The first gap of the optical superlattice 0.5 cos 2x − 0.6 cos 4x + 0.6 cos 6x

An atom on the infinite line has H = −d²/dx² + V with V = 0.5 cos 2x − 0.6 cos 4x + 0.6 cos 6x, of period π, in recoil units. Bound the gap between bands 1 and 2.

Bounds are rounded outwards (lower ones down, upper ones up). Percentages, and bounds on the gap for this V, come from the printed numbers.

V is even, so by Floquet theory gap n lies between the levels aₙ and bₙ that grow out of cos nx and sin nx. Here they are a₁ and b₁, of antiperiod π. Adding the amplitudes gives V ≥ v = −1.7.

a₁ is the lowest level among cos x, cos 3x, cos 5x, …, where
V cos x = 0.25 cos x − 0.05 cos 3x + 0.3 cos 7x
V cos 3x = −0.05 cos x + 0.3 cos 3x + 0.25 cos 5x − 0.3 cos 7x + 0.3 cos 9x
V cos 5x = 0.25 cos 3x + 0.25 cos 7x − 0.3 cos 9x + 0.3 cos 11x
Twice the mean of f(H − E)g, for f and g up to cos 5x, is the matrix

  [1.25 − E, −0.05, 0]
  [−0.05, 9.3 − E, 0.25]
  [0, 0.25, 25 − E]

At E = 1.2497 its pivots in Gaussian elimination (exact in sign) are 0.000300, −0.283 and 24.0. As one is negative, min–max gives a₁ < 1.2497. On the omitted waves H − E ≥ q² + v − E, where q ≥ 7 is the wave number. So the Schur complement is at least the matrix minus Σ uuᵀ/(q² + v − E), with u each wave's column of couplings. For the lower bound take E = 1.2477:

omitted | u | denominator
cos 7x | (0.3, −0.3, 0.25) | 49 − 1.7 − 1.2477 = 46.0523
cos 9x | (0, 0.3, −0.3) | 81 − 1.7 − 1.2477 = 78.0523
cos 11x | (0, 0, 0.3) | 121 − 1.7 − 1.2477 = 118.0523

The entries that change are
(1, 1): 0.0023 − 0.09/46.0523 ≈ 0.0003457
(1, 2): −0.05 + 0.09/46.0523 ≈ −0.0480457
(1, 3): 0 − 0.075/46.0523 ≈ −0.0016286
(2, 2): 8.0523 − 0.09/46.0523 − 0.09/78.0523 ≈ 8.0491926
(2, 3): 0.25 + 0.075/46.0523 + 0.09/78.0523 ≈ 0.2527817
(3, 3): 23.7523 − 0.0625/46.0523 − 0.09/78.0523 − 0.09/118.0523 ≈ 23.7490274

The pivots become 0.000346, 1.37 and 23.7. As none is negative, a₁ ≥ 1.2477.

b₁ is the lowest level among sin x, sin 3x, sin 5x, …, where
V sin x = −0.25 sin x + 0.55 sin 3x − 0.6 sin 5x + 0.3 sin 7x
V sin 3x = 0.55 sin x − 0.3 sin 3x + 0.25 sin 5x − 0.3 sin 7x + 0.3 sin 9x
V sin 5x = −0.6 sin x + 0.25 sin 3x + 0.25 sin 7x − 0.3 sin 9x + 0.3 sin 11x
Up to sin 5x the matrix is

  [0.75 − E, 0.55, −0.6]
  [0.55, 8.7 − E, 0.25]
  [−0.6, 0.25, 25 − E]

At E = 0.6966 its pivots are 0.0534, 2.34 and −0.116. As one is negative, b₁ < 0.6966. For the lower bound take E = 0.6942:

omitted | u | denominator
sin 7x | (0.3, −0.3, 0.25) | 49 − 1.7 − 0.6942 = 46.6058
sin 9x | (0, 0.3, −0.3) | 81 − 1.7 − 0.6942 = 78.6058
sin 11x | (0, 0, 0.3) | 121 − 1.7 − 0.6942 = 118.6058

The entries that change are
(1, 1): 0.0558 − 0.09/46.6058 ≈ 0.0538689
(1, 2): 0.55 + 0.09/46.6058 ≈ 0.5519311
(1, 3): −0.6 − 0.075/46.6058 ≈ −0.6016092
(2, 2): 8.0058 − 0.09/46.6058 − 0.09/78.6058 ≈ 8.0027240
(2, 3): 0.25 + 0.075/46.6058 + 0.09/78.6058 ≈ 0.2527542
(3, 3): 24.3058 − 0.0625/46.6058 − 0.09/78.6058 − 0.09/118.6058 ≈ 24.3025552

The pivots become 0.0539, 2.35 and 0.0458. As none is negative, b₁ ≥ 0.6942.

So 0.5511 ≤ a₁ − b₁ ≤ 0.5555. With other numbers of waves in each sector:

waves | b₁ | a₁ | uncertainty/gap | time
1 | [0.686, 0.751] | [1.2476, 1.2501] | 12% | 2 ms
2 | [0.693, 0.713] | [1.2477, 1.2497] | 4.0% | 2 ms
3 | [0.6942, 0.6966] | [1.2477, 1.2497] | 0.79% | 2 ms
4 | [0.694308, 0.694321] | [1.24782764, 1.24782770] | 0.0024% | 2 ms
5 | [0.69430874, 0.69430957] | [1.24782764, 1.24782770] | 0.00016% | 2 ms

The gap therefore lies in [0.55351807, 0.55351896]. Against a₁ ≈ 1.2478276, the upper bound from three waves, 1.2496894, is 0.0018618 too high and the lower one, 1.2477589, is 0.0000687 too low. Using the smallest denominator throughout would leave it 0.0000688 too low. Aronszajn's projection of V − v on the same waves leaves it 0.0000630 too low.

A band's Wannier function is centred on x = 0 if its two edges have the same parity, and on π/2 otherwise (Kohn, Zak). Certified with up to 24 waves, and rounded outwards:

band | bottom | top | centre
1 | a₀ ≥ −0.06 | b₁ ≤ 0.70 | π/2
2 | a₁ ≥ 1.24 | a₂ ≤ 3.71 | 0
3 | b₂ ≥ 4.29 | b₃ ≤ 8.74 | 0

Changing one amplitude:

amplitude of cos 6x | a₁ − b₁
−0.6 | [0.519, 0.520]
0 | [0.536, 0.537]
0.3 | [0.545, 0.546]
0.6 | [0.553, 0.554]
1.2 | [0.570, 0.571]
1.8 | [0.587, 0.588]